Bottom of the lowest band, from local energies, in a rhombohedral lattice with space group R3̄m

A particle in the infinite continuum has H = −∇² + V, where

V = C₁ − 0.6 C₂
C₁ = cos(x + z) + cos(y − z) + cos(x − y − z)
C₂ = cos(x − 2z) + cos(y + 2z) + cos(x − y + 2z)

The coordinates are the phases bᵢ·r of the conventional cell's reciprocal basis, so ∇² = ∂x² + ∂x∂y + ∂y² + 0.1∂z², with energies in units of ħ²b₁²/2m. Reciprocal vectors G = (h, j, l) have integer entries with j + l − h divisible by 3, and |G|² = h² + hj + j² + 0.1l². Bound the least energy E₀, which is measured from V's mean.

Bounds are rounded outwards (lower ones down, upper ones up). Percentages come from the printed numbers.

Term by term, V ≥ v = −(1×3 + 0.6×3) = −4.8. To improve on E₀ ≥ −4.8, write H = (∇ + ∇S)†·(∇ + ∇S) + ε, with S real and periodic. Here ε = V + ∇²S − |∇S|² is the local energy of exp(−S). The first term is nonnegative and annihilates exp(−S), so min ε ≤ E₀ ≤ max ε (Barta).

Build S from C₁ and C₂. Each symmetrized wave C below has −∇²C = tC, so its coefficient in ∇Cᵢ·∇Cⱼ is that in CᵢCⱼ times (tᵢ + tⱼ − t)/2.

wave | t | size at most
C₁ | 1.1 | 3
C₂ | 1.4 | 3
C₃ = cos 3z | 0.9 | 1
C₄ = cos(x + 4z) + cos(y − 4z) + cos(x − y − 4z) | 2.6 | 3
C₅ = cos(2x − y) + cos(x − 2y) + cos(x + y) | 3 | 3
C₆ = [cos(2x − y) + cos(x − 2y) + cos(x + y)] cos 3z | 3.9 | 3
C₇ = cos(2x − z) + cos(2y + z) + cos(2x − 2y + z) | 4.1 | 3
C₈ = cos(2x + 2z) + cos(2y − 2z) + cos(2x − 2y − 2z) | 4.4 | 3
C₉ = cos(2x − 4z) + cos(2y + 4z) + cos(2x − 2y + 4z) | 5.6 | 3

C₁² = 3/2 + C₂ + C₅ + (1/2) C₈, so |∇C₁|² = 33/20 + (2/5) C₂ − (2/5) C₅ − (11/20) C₈
C₁C₂ = (3/2) C₃ + C₁ + C₆ + (1/2) C₇, so ∇C₁·∇C₂ = (6/5) C₃ + (7/10) C₁ − (7/10) C₆ − (2/5) C₇
C₂² = 3/2 + C₄ + C₅ + (1/2) C₉, so |∇C₂|² = 21/10 + (1/10) C₄ − (1/10) C₅ − (7/10) C₉

For S = s₁C₁ + s₂C₂, ε has mean −1.65 s₁² − 2.1 s₂², and its terms include C₁ times 1 − 1.1 s₁ − 1.4 s₁s₂ and C₂ times −0.6 − 1.4 s₂ − 0.4 s₁².

The coefficients 10/11 and −3/7 would make ∇²S cancel V. Tuned for a term-by-term estimate, S = −0.42 C₂ gives
ε = −0.37044 + C₁ − 0.012 C₂ − 0.01764 C₄ + 0.01764 C₅ + 0.12348 C₉.
The waves add up to at most 3.513 in size, so E₀ ≥ −3.89.

Tuned for the true minimum, S = 0.26 C₁ − 0.38 C₂ gives
ε = −0.41478 + 0.85232 C₁ − 0.09504 C₂ + 0.23712 C₃ − 0.01444 C₄ + 0.04148 C₅ − 0.13832 C₆ − 0.07904 C₇ + 0.03718 C₈ + 0.10108 C₉.
Subdivision proves −2.55 ≤ ε ≤ 2.0 everywhere.

Since min ε is concave in S, it can be maximized numerically, and then proved by subdivision. The listed waves join S in order of their terms' sizes in the last ε above. The shortfall is measured from the upper end of −2.1424 ≤ E₀ ≤ −2.1423, which Ritz's method and a Schur complement give in 795 fully symmetric functions (the ground state is positive, so it has that symmetry).

waves in S | rounded coefficients of C₁, C₂ | E₀ ≥ | relative shortfall | time
C₁ and C₂ | 0.25, −0.39 | −2.541 | 19% | 79 ms
+ C₆, C₉ | 0.28, −0.53 | −2.319 | 8.2% | 1.6 s
+ C₃, C₅, C₇ | 0.60, −0.30 | −2.262 | 5.6% | 0.9 s
+ C₄, C₈ | 0.65, −0.26 | −2.232 | 4.2% | 0.6 s
+ 9 more from the previous row's ε | 0.75, −0.32 | −2.172 | 1.4% | 0.97 s

Add one wave to C₁ and C₂ and optimize again, for six of the seven others. C₃ with a rounded coefficient of 0.26 gives E₀ ≥ −2.397 (removing 36% of the shortfall), C₅ with 0.070 gives −2.437 (26%), C₆ with −0.059 gives −2.446 (24%), C₇ with −0.037 gives −2.430 (28%), C₈ with 0.035 gives −2.493 (12%) and C₉ with 0.026 gives −2.367 (44%).

Second-order perturbation theory gives −1²×(3/2)/1.1 − 0.6²×(3/2)/1.4 ≈ −1.749, which is provably too high, by about 18% of |E₀|.